Weighted clusters for the spin-1/2 J–Q model on the ruby lattice with the diameters of its hexagons, J = (1, 1, 1), Q = 5

Spins 1/2 sit on the infinite ruby lattice with the diameters of its hexagons. Its 2D cell has six sites (A1 to A6), and A3(0,1) is A3 shifted by (0,1) cells. Each cell's 15 bonds form three symmetry classes:
class 1, J₁ = 1: A1–A4, A1–A5, A2–A3, A2–A6, A3–A6, A4–A5 (making triangles)
class 2, J₂ = 1: A1–A2, A1–A3(0,1), A2–A4(−1,0), A3–A5(−1,0), A4–A6(0,1), A5–A6 (making hexagons)
class 3, J₃ = 1: A1–A6(−1,1), A2–A5(−1,1), A3–A4(−1,−1) (diameters, making dimers)
H = Σ J Sᵢ·Sⱼ − Q Σ R counts each bond once, with Q = 5 and ħ = 1. Each cell has a term R on the rings A1–A2–A4(−1,0)–A3(0,1), A1–A2–A4(−1,0)–A6(−1,1), A1–A2–A5(−1,1)–A3(0,1), A1–A3(0,1)–A5(−1,1)–A6(−1,1), A2–A4(−1,0)–A6(−1,1)–A5(−1,1) and A3–A4(−1,−1)–A6(−1,0)–A5(−1,0). On a ring 1–2–3–4, R = Π₁₂Π₃₄ + Π₁₄Π₂₃, with the singlet projector Πᵢⱼ = 1/4 − Sᵢ·Sⱼ. Bound the ground-state energy per site, e.

Bounds are rounded outwards (lower ones down, upper ones up). Gaps and percentages come from the printed numbers.

Let c₁, c₂, c₃ be the means of ⟨S·S⟩ over each class and r that of ⟨R⟩ over the rings. Then e = c₁ + c₂ + 0.5 c₃ − 5r. One bond has S·S = −3/4, 1/4 at total spin 0, 1, with levels −0.75, 0.25. R lies between 0 and 3/2. Term by term, e ≥ −(5/2) × 0.75 − 7.5 = −9.3750.

Any state bounds e from above. These repeat a unit along the given cell vectors, perhaps with commuting or disjoint gates on top, so that interval arithmetic can evaluate them on the infinite lattice.
optimized unit | repeated by | e ≤
18 unentangled spins | (1,1) (1,−2) | −3 + 10⁻⁶
one 12-site cluster | (1,0) (1,−2) | −5.9279
one 12-site cluster joined by two 4-site gates | (1,0) (1,−2) | −5.9293

For Anderson's cluster bound, spread one cell's total couplings, 6 for c₁, 6 for c₂, 3 for c₃ and −30 for r, over the matching terms in a cluster, to make an operator W. Averaged over its symmetry copies, ⟨W⟩ = 6e in the ground state, so e ≥ λ/6 for its lowest eigenvalue λ. The weights can be tuned, and other terms added with weights that cancel over equivalent places, since neither changes that average. These are five of 38 clusters tried with tuned weights, each the best trade-off of bound and simplicity in its size range, except III, picked as a weaker contrast:
I, A1 with its five neighbours and two further sites: A1, A6(−1,1), A4, A5, A2, A3(0,1), A4(−1,0), A5(−1,1)
II, a square with two of its ten neighbours and four further sites: A1, A2, A5(−1,1), A6(−1,1), A3(0,1), A4(−1,0), A1(−1,0), A2(0,1), A5(−1,0), A6(0,1)
III, a square with six of its ten neighbours: A1, A2, A6, A5, A3, A4, A3(1,0), A3(0,1), A4(−1,0), A4(0,−1)
IV, A1 with its five neighbours and six further sites: A1, A6(−1,1), A4, A5, A2, A3(0,1), A4(−1,0), A5(−1,1), A6, A6(0,1), A3, A2(0,1)
V, a class-3 bond with its eight neighbours and six further sites: A1, A6(−1,1), A4, A5, A2(−1,1), A3(−1,1), A2(1,0), A3(1,0), A4(−2,1), A5(−2,1), A6(1,0), A1(−2,1), A2, A3(0,1), A4(−1,0), A5(−1,1)

The table has certified lower bounds on e, with the number of free weights in brackets. The gap is from a row's best bound to the best trial state's energy, relative to 5.3043, that state's depth below the infinite-temperature energy −0.625.
cluster | sites | bonds by class | equal weights | tuned weights | added pair terms | added four-site terms | gap | seconds
I | 8 | 3+6+3 | −6.1769 | −5.9447 (6) | −5.9447 (9) | −5.9447 (26) | 0.29% | 0.2
II | 10 | 6+6+3 | −6.1769 | −5.9448 (4) | −5.9447 (5) | −5.9447 (14) | 0.29% | 0.3
III | 10 | 6+6+2 | −8.2618 | −8.2593 (2) | −8.2575 (4) | −8.2575 (10) | 44% | 0.2
IV | 12 | 9+8+3 | −6.0972 | −5.9413 (10) | −5.9394 (25) | not run | 0.19% | 2
V | 16 | 12+10+3 | −6.1277 | −5.9434 (7) | −5.9412 (12) | not run | 0.22% | 24
On IV, tuned weights close 93% of the gap from −6.0972 and added pair terms 1.1%. The 8 sites of I beat the 10 of III by 2.3128.

Number the sites of I from 1 to 8. Each row's terms share its weight evenly.
for | terms | equal weight | mean in a ground state of that W | tuned weight
c₁ | 1–3, 1–4 | 4 | 0.000 | 5.9
c₁ | 3–4 | 2 | −0.750 | 0.1
c₂ | 1–5, 1–6 | 2 | −0.465 | 17
c₂ | 2–7, 2–8 | 2 | −0.465 | 0.6
c₂ | 5–7, 6–8 | 2 | −0.465 | −11.6
c₃ | 1–2 | 1 | −0.265 | 7
c₃ | 5–8, 6–7 | 2 | −0.265 | −4
r | 1–5–7–2, 1–6–8–2 | −10 | 1.066 | −13
r | 1–5–7–6, 1–5–8–6 | −10 | 1.066 | −16.8
r | 5–7–2–8, 6–7–2–8 | −10 | 1.066 | −0.2
Equal weights let c₁ be −0.750 on 3–4 but 0.000 on the equivalent 1–3. Tuning gives these two terms the weights 0.10 and 3.0, and both means become −0.035 in a mixture of the tuned W's lowest states. For total Sᶻ = 0, 1, 2, 3, 4, W's lowest levels are −35.6809, −35.6809, −28.5685, −14.4168, 3.7500. With these rounded weights, interval Cholesky factorization proves W ≥ −35.6809, so e ≥ −5.9469. The table's −5.9447 comes from a separate certificate, with the weights tuned to seven decimals.

The best lower bound is the table's entry for IV with added pair terms, whose certificate isn't printed. So −5.9394 ≤ e ≤ −5.9293, which is 2.9293 to 2.9394 below the unentangled state's −3. Diagonalizing 18 sites with periods (1,1) (1,−2) gives an uncertified −5.9373.
uncertified mean | optimum of cluster IV | best trial state | difference × coefficient in e
c₁ | −0.0247 | −0.0051 | 0.0196
c₂ | −0.4644 | −0.4650 | −0.0006
c₃ | −0.2650 | −0.2645 | 0.0003
r | 1.0636 | 1.0654 | −0.0090
The last column adds up to 0.0103, which differs from cluster IV's gap of 0.0101 owing to rounding.

Retuning cluster IV, without added terms, at other values of Q gives these bounds, beside its uncertified means:
Q | e ≥ | c₁ | c₂ | c₃ | r
2 | −2.7635 | −0.06 | −0.46 | −0.28 | 1.05
3 | −3.8186 | −0.04 | −0.46 | −0.27 | 1.06
4 | −4.8788 | −0.03 | −0.46 | −0.27 | 1.06
6 | −7.0049 | −0.02 | −0.46 | −0.26 | 1.06
7 | −8.0694 | −0.02 | −0.47 | −0.26 | 1.06
9 | −10.1995 | −0.02 | −0.47 | −0.26 | 1.07
Used as a trial state at another Q, the original ground state has energy e + (−r)(Q − 5), which can't be below that row's bound. Since e ≤ −5.9293, Q = 9 gives r ≤ (−10.1995 + 5.9293)/(−4) ≤ 1.068 and Q = 3 gives r ≥ (−3.8186 + 5.9293)/2 ≥ 1.055.